At which order in the interaction does each density-matrix bound fail? Fumaronitrile (C₄H₂N₂), (6e, 6o)

The model geometry is planar C2h, with these bond lengths in Å: C1–N1, C4–N2 1.15; C1–C2, C3–C4 1.41; C2–C3 1.34; C2–H1, C3–H2 1.08. Angles: N1–C1–C2 180°, C3–C4–N2 180°, C1–C2–C3 122°, H1–C2–C3 122°. Dihedral: C1–C2–C3–C4 180°. H is the Coulomb Hamiltonian of 6 electrons in the 6 active orbitals of a ¹Ag CASSCF/cc-pVDZ solution, with 17 inner orbitals (9 ag, 8 bu) kept full. The orbitals listed are the canonical Hartree–Fock orbitals of this H. This finite model is defined by its integrals in double precision, and its lower bounds say nothing about the continuum.

Orbitals (C2h labels; main atomic weights):
1 (au): π(C–N, C–C); C2/C3 2p 41%, C1/C4 2p 37%
2 (bg): π(C–N); C1/C4 2p 50%, N 2p 47%
3 (au): π(C2–C3); C2/C3 2p 54%, N 2p 36%
4 (bg): π*(C2–C3); C2/C3 2p 64%, N 2p 26%
5 (au): π*(C–N); C1/C4 2p 52%, N 2p 42%
6 (bg): π*(C–N, C–C); C1/C4 2p 41%, C2/C3 2p 33%

The determinant Φ with occupations |222000⟩ lies at −261.5124 hartree. E is H's lowest singlet eigenvalue, in millihartree (mEh) from there, and −E will be called the correlation energy. Now let F be Φ's Fock operator and H(λ) = F + λ(H − F), with integrals again in double precision. E(λ) is its lowest singlet eigenvalue minus ⟨Φ|H(λ)|Φ⟩. How do the lower bounds on E(λ)/λ² depend on λ?

Energy bounds are rounded outwards (lower ones down, upper ones up). The gaps and percentages that follow come from the printed numbers, and are rounded up where marked ≤.

⟨H⟩ is linear in the one- and two-electron density matrices (the moments), so its minimum under conditions that every state obeys is a lower bound, here certified in interval arithmetic. The minimizing moments are called the optimum. With annihilators a, occupations n = a†a and their total N, ⟨B†B⟩ ≥ 0 for any linear combination B of monomials aa (D), a†a† (Q) or a†a (G). For aaa (T1) or a†aa (T2), the three-electron terms cancel in ⟨B†B + BB†⟩ ≥ 0. The moments are spin-invariant, and obey the sum rules ⟨X(N − 6)⟩ = ⟨XS_z⟩ = 0 for X = 1 or a†a.

The orbital energies are −569, −519, −409, 71, 332, 402 mEh. As λ → 0, E/λ² tends to the MP2 energy. In it, moving electrons i,j → a,b gives −c(x² + y² − xy)/Δ, with the repulsion integrals x = (i,a|j,b) and y = (i,b|j,a), the rise Δ in orbital energies, and c = 1, 2 or 4 orderings of the indices. The largest terms are:
1,3 → 4,6: (1,4|3,6) = 54 and (1,6|3,4) = 37, so −4×(54² + 37² − 54×37)/1451 = −6.3
3,3 → 4,4: (3,4|3,4) = 76, so −76²/960 = −6.0
2,3 → 4,5: (2,4|3,5) = −45 and (2,5|3,4) = −22, so −4×(45² + 22² − 45×22)/1331 = −4.6
1,2 → 5,6: (1,5|2,6) = −46 and (1,6|2,5) = −42, so −4×(46² + 42² − 46×42)/1822 = −4.3
2,3 → 5,6: (2,5|3,6) = 44 and (2,6|3,5) = 39, so −4×(44² + 39² − 44×39)/1662 = −4.2
1,2 → 4,5: (1,4|2,5) = 40 and (1,5|2,4) = 30, so −4×(40² + 30² − 40×30)/1491 = −3.5
1,1 → 4,4: (1,4|1,4) = 63, so −63²/1280 = −3.1
From unrounded integrals, all terms add up to −48.05 (uncertified).

Bounds on E/λ², from above by the numerically exact full-CI state Ψ, with each gap as a share of that correlation energy. Pauli caps each spin orbital at one electron, and – was not solved. At λ = 2, the lowest state is no longer one that resembles Φ.
λ | weight of Φ | upper | D+Pauli | DQ | DG | DQG | DQG+T1 | DQG+T1+T2
1/32 | 0.99997 | −48.7283 | −30900 (63313%) | −126.8 (160%) | −50.88 (4.4%) | −50.689 (4.0%) | −48.8890 (0.33%) | –
1/16 | 0.99986 | −49.4303 | −15661 (31583%) | −126.8 (157%) | −51.61 (4.4%) | −51.422 (4.0%) | −49.5892 (0.32%) | –
1/8 | 0.9994 | −50.8973 | −8035 (15687%) | −126.8 (149%) | −53.14 (4.4%) | −52.96 (4.1%) | −51.0547 (0.31%) | −50.8975 (≤ 0.00040%)
1/4 | 0.9973 | −54.1093 | −4214 (7688%) | −126.9 (135%) | −56.50 (4.4%) | −56.32 (4.1%) | −54.2731 (0.30%) | −54.1098 (0.00092%)
1/2 | 0.9857 | −61.9132 | −2303 (3620%) | −127.3 (106%) | −64.69 (4.5%) | −64.48 (4.1%) | −62.136 (0.36%) | −61.9167 (0.0057%)
1 | 0.891 | −86.4216 | −1379 (1496%) | −343 (297%) | −90.51 (4.7%) | −89.94 (4.1%) | −86.865 (0.51%) | −86.4494 (0.032%)
2 | 0.006 | −214.7759 | −929 (333%) | −747 (248%) | −217.73 (1.4%) | −217.13 (1.1%) | −215.269 (0.23%) | −214.8265 (0.024%)
−1/2 | 0.9943 | −39.2714 | −2547 (6386%) | −151.5 (286%) | −41.104 (4.7%) | −40.864 (4.1%) | −39.495 (0.57%) | −39.2723 (0.0023%)
−1 | 0.984 | −33.2464 | −1522 (4478%) | −317 (853%) | −35.172 (5.8%) | −34.777 (4.6%) | −33.573 (0.98%) | −33.2523 (0.018%)
seconds at λ = 1 | – | – | 0.02 | 0.03 | 0.04 | 0.06 | 0.09 | 0.4

If a gap in E goes as λᵖ, then doubling λ multiplies the gap in E/λ² by 2ᵖ⁻².
conditions | λ | p
D+Pauli | 1/32 to 1/16 | 2 + log₂(15611.5697/30851.2717) = 1.0
DQ | 1/32 to 1/16 | 2 + log₂(77.3697/78.0717) = 2.0
DG | 1/32 to 1/16 | 2 + log₂(2.1797/2.1517) = 2.0
DQG | 1/32 to 1/16 | 2 + log₂(1.9917/1.9607) = 2.0
DQG+T1 | 1/32 to 1/16 | 2 + log₂(0.1589/0.1607) = 2.0
DQG+T1+T2 | 1/2 to 1 | 2 + log₂(0.0278/0.0035) = 5.0
To judge by these couplings: D+Pauli fails already at first order; DQ, DG, DQG and DQG+T1 get the second-order (MP2) term wrong; DQG+T1+T2 has an error that falls much faster than λ².

An eigenvalue is the least value of a condition's mean square over B with coefficients of norm 1. These are uncertified, like the moments below (– if above −10⁻⁵).
λ | 1/8 | 1/4 | 1/2 | 1 | 2 | −1/2 | −1
G at the DQ optimum | −0.0033 | −0.013 | −0.050 | −2.0 | −2.0 | −0.092 | −1.4
T1 at the DQG optimum | −0.00005 | −0.00023 | −0.0011 | −0.0079 | −0.085 | −0.00049 | −0.0015
T2 at the DQG optimum | −0.00009 | −0.00038 | −0.0019 | −0.011 | −0.13 | −0.00095 | −0.0024

At λ = 1/4, the DQ optimum violates G, for example on orbitals 1 [π(C–N, C–C)] and 3 [π(C2–C3)]. Take B₁ = a†₃↑a₁↓ and B₂ = a†₁↑a₃↓.
rounded mean of | Ψ | DQ
B₁†B₁ = n₁↓(1−n₃↑) = n₁↓ − n₁↓n₃↑ | 0.0010 | −0.0001
B₂†B₂ = (1−n₁↑)n₃↓ = n₃↓ − n₁↑n₃↓ | 0.0005 | −0.0001
B₁†B₂ = a†₁↓a₃↑a†₁↑a₃↓ = −a†₁↑a†₁↓a₃↓a₃↑ | −0.0004 | −0.0015
The last column's −0.0001 for B₁ is already impossible, and the cross term makes it worse. For B = B₁ + B₂, ⟨B†B⟩ = −0.0001 − 0.0001 − 2×0.0015 = −0.0032, against 0.0007 in Ψ.

At λ = 1/4, the DQG optimum violates T1, for example on orbitals 1 [π(C–N, C–C)], 2 [π(C–N)], 4 [π*(C2–C3)], 5 [π*(C–N)] and 6 [π*(C–N, C–C)]. Take B₁ = a₆↑a₄↑a₂↑ and B₂ = a₅↑a₄↑a₁↑ (braces are anticommutators).
rounded mean of | Ψ | DQG
{B₁†, B₁} = n₂↑n₄↑n₆↑ + (1−n₂↑)(1−n₄↑)(1−n₆↑) = 1 − n₂↑ − n₄↑ − n₆↑ + n₂↑n₄↑ + n₂↑n₆↑ + n₄↑n₆↑ | 0.000326 | 0.000237
{B₂†, B₂} = n₁↑n₄↑n₅↑ + (1−n₁↑)(1−n₄↑)(1−n₅↑) | 0.000158 | 0.000102
{B₁†, B₂} = [n₄↑ + (1−n₄↑)]a†₂↑a†₆↑a₅↑a₁↑ = a†₂↑a†₆↑a₅↑a₁↑ | 0.000172 | 0.000207
In the last column the cross term's size exceeds the Cauchy–Schwarz limit √(0.000237×0.000102) = 0.000155. For B = B₁ − B₂, ⟨B†B + BB†⟩ = 0.000237 + 0.000102 − 2×0.000207 = −0.000075, against 0.000140 in Ψ.

At λ = 1/4, the DQG optimum violates T2, for example on orbitals 1 [π(C–N, C–C)], 2 [π(C–N)] and 3 [π(C2–C3)]. Take B₁ = a†₂↓a₃↑a₁↑ and B₂ = a†₁↓a₃↑a₂↑.
rounded mean of | Ψ | DQG
{B₁†, B₁} = n₁↑(1−n₂↓)n₃↑ + (1−n₁↑)n₂↓(1−n₃↑) = n₂↓ − n₁↑n₂↓ + n₁↑n₃↑ − n₂↓n₃↑ | 0.000415 | 0.000332
{B₂†, B₂} = (1−n₁↓)n₂↑n₃↑ + n₁↓(1−n₂↑)(1−n₃↑) | 0.000298 | 0.000213
{B₁†, B₂} = −[n₃↑ + (1−n₃↑)]a†₁↑a†₁↓a₂↓a₂↑ = −a†₁↑a†₁↓a₂↓a₂↑ | −0.000252 | −0.000302
In the last column the cross term's size exceeds the Cauchy–Schwarz limit √(0.000332×0.000213) = 0.000266. For B = B₁ + B₂, ⟨B†B + BB†⟩ = 0.000332 + 0.000213 − 2×0.000302 = −0.000059, against 0.000209 in Ψ.

At λ = 2, the DQ optimum violates G, for example on orbitals 3 [π(C2–C3)] and 4 [π*(C2–C3)]. Take B₁ = a†₃↑a₄↑ and B₂ = a†₄↓a₃↓.
rounded mean of | Ψ | DQ
B₁†B₁ = (1−n₃↑)n₄↑ = n₄↑ − n₃↑n₄↑ | 0.410 | −0.094
B₂†B₂ = n₃↓(1−n₄↓) = n₃↓ − n₃↓n₄↓ | 0.164 | −0.094
B₁†B₂ = a†₄↑a₃↑a†₄↓a₃↓ = a†₄↑a†₄↓a₃↓a₃↑ | −0.056 | −0.907
The last column's −0.094 for B₁ is already impossible, and the cross term makes it worse. For B = B₁ + B₂, ⟨B†B⟩ = −0.094 − 0.094 − 2×0.907 = −2.002, against 0.462 in Ψ.

At λ = −1, the DG optimum violates Q, for example on orbitals 1 [π(C–N, C–C)], 2 [π(C–N)], 5 [π*(C–N)] and 6 [π*(C–N, C–C)]. Take B₁ = a†₅↑a†₆↓, B₂ = a†₅↓a†₆↑, B₃ = a†₁↑a†₂↓ and B₄ = a†₁↓a†₂↑.
rounded mean of | Ψ | DG
B₁†B₁ = (1−n₅↑)(1−n₆↓) = 1 − n₅↑ − n₆↓ + n₅↑n₆↓ | 0.9927 | 0.9935
B₂†B₂ = (1−n₅↓)(1−n₆↑) = 1 − n₅↓ − n₆↑ + n₅↓n₆↑ | 0.9927 | 0.9935
B₃†B₃ = (1−n₁↑)(1−n₂↓) = 1 − n₁↑ − n₂↓ + n₁↑n₂↓ | 0.0011 | 0.0017
B₄†B₄ = (1−n₁↓)(1−n₂↑) = 1 − n₁↓ − n₂↑ + n₁↓n₂↑ | 0.0011 | 0.0017
B₁†B₂ = a₆↓a₅↑a†₅↓a†₆↑ = a†₅↓a†₆↑a₆↓a₅↑ | −0.0011 | −0.0011
B₁†B₃ = a₆↓a₅↑a†₁↑a†₂↓ = a†₁↑a†₂↓a₆↓a₅↑ | −0.0170 | −0.0250
B₁†B₄ = a₆↓a₅↑a†₁↓a†₂↑ = a†₁↓a†₂↑a₆↓a₅↑ | 0.0157 | 0.0254
B₂†B₃ = a₆↑a₅↓a†₁↑a†₂↓ = a†₁↑a†₂↓a₆↑a₅↓ | 0.0157 | 0.0254
B₂†B₄ = a₆↑a₅↓a†₁↓a†₂↑ = a†₁↓a†₂↑a₆↑a₅↓ | −0.0170 | −0.0250
B₃†B₄ = a₂↓a₁↑a†₁↓a†₂↑ = a†₁↓a†₂↑a₂↓a₁↑ | −0.0010 | 0.0000
For B = B₁ − B₂ + 15B₃ − 15B₄, the last column gives ⟨B†B⟩ = 0.9935 + 0.9935 + 225×0.0017 + 225×0.0017 + 2×0.0011 − 30×0.0250 − 30×0.0254 − 30×0.0254 − 30×0.0250 − 450×0.0000 = −0.2698, against 0.9706 in Ψ.

The DQ gap is 63 times the DG gap with repulsion (λ = 1), and 147 times it with attraction (λ = −1).